Two bosons in a one-dimensional trap with a point barrier

Two identical bosons A of mass 1 move on a continuous line, each in a harmonic trap with ħ = ω = 1, at whose centre sits a fixed point barrier B. Pairs repel by gδ(x − x′), with g(AA) = 2 and g(AB) = 5. E is the second level of even parity.

Bounds are rounded outwards (lower ones down, upper ones up). Gaps come from the printed numbers.

In mass-scaled coordinates this is a plane oscillator, where a pair of reduced mass μ makes a δ line of strength γ = g√μ: 2√(1/2) = 1.4142 for AA and 5√1 = 5.0000 for AB. Each ordering fills a wedge of angle φ, with cos²φ = (1/2) × 1/1² = 1/2 (45.00°) for AAB and φ = 90° for ABA. Free levels are 1, 3, 3, 5, 5, 5, 7, 7, …, and hard cores on all three pairs give 1 + 180°/45.00° in AAB, so 3 ≤ E ≤ 5.

In the free states with (2, 0) and (0, 2) quanta along and across AA, √π V = 1.4142 × [[1, 0], [0, 1/2]] + 2 × 5.0000 × [[3/8, 3/8], [3/8, 3/8]] ≈ [[5.164, 3.750], [3.750, 4.457]], with eigenvalues 1.044 and 8.577, so first order estimates 3 + 1.044/√π = 3.589.

Weinstein weakens each line by letting it act on only n Hermite modes. With G their free resolvent, each negative eigenvalue of 1/γ + G(ε) is a level lifted above ε. Take ε = 3.1 and the mode exp(−x²/2), which leaves 2.6 for the motion across. On one line G = Γ(−1.05)/2Γ(−0.55) = −2.7452. Between lines √π G = Σⱼ C(2j, j) 4⁻ʲ cos²ʲφ/(2j + 1 − ε):
AA and AB: −1/2.1 − (1/4)/0.1 + (3/32)/1.9 + (5/128)/3.9 + (35/2048)/5.9 + …, so the whole series gives G = −1.6431
AB and the other AB: −1/2.1, so G = −0.2687.
On AA and the normalized sum of the AB modes (whose coupling to AA gains √2), 1/γ + G = [[0.7071 − 2.7452, −2.3237], [−2.3237, 0.2000 − 2.7452 − 0.2687]], with eigenvalues −4.78 and −0.070. Of three free levels under 3.1, one can stay, so E ≥ 3.1. At 3.15, [[−1.087, −1.649], [−1.649, −1.857]] lifts one of three, too few.

Rayleigh–Ritz with polynomials in each wedge's polar coordinates gives upper bounds. Gaps are relative to the shift from 3, about 0.649.
n | trial functions | lower | upper | gap | time
1 | 6 | 3.10 | 4.44 | 206% | 70 ms
2 | 15 | 3.643 | 3.671 | 4.3% | 80 ms
4 | 45 | 3.64796 | 3.64880 | 0.13% | 0.10 s
8 | 91 | 3.64857 | 3.64880 | 0.035% | 0.15 s
16 | 191 | 3.648729 | 3.648794 | 0.010% | 0.28 s
32 | 305 | 3.648773 | 3.648794 | 0.0032% | 0.68 s
So 3.648773 ≤ E ≤ 3.648794. Eight modes give 3.000 without AA (whose trial ⟨V⟩ is 0.496) and 3.338 without AB (whose trial ⟨V⟩ is 0.120).

The same methods enclose the other low levels of this symmetry.
level | free | bounds (lower at n = 8) | all cores hard
lowest | 1 | [2.7521, 2.7533] | 1 + 180°/90.00° ≈ 3.000 in ABA
third | 3 | [4.6812, 4.6853] | 3 + 180°/90.00° ≈ 5.000 in ABA
fourth | 5 | [5.56382, 5.56449] | 3 + 180°/45.00° ≈ 7.000 in AAB
fifth | 5 | [6.59290, 6.59352] | 5 + 180°/90.00° ≈ 7.000 in ABA
sixth | 5 | [6.6189, 6.6277] | 1 + 540°/90.00° ≈ 7.000 in ABA

Scaling all couplings:
g(AA), g(AB) | lower at n = 16 | upper
0.2, 0.5 | 3.0576584 | 3.0576588
1, 2.5 | 3.308481 | 3.308515
4, 10 | 4.099527 | 4.099557
20, 50 | 4.7786029 | 4.7786038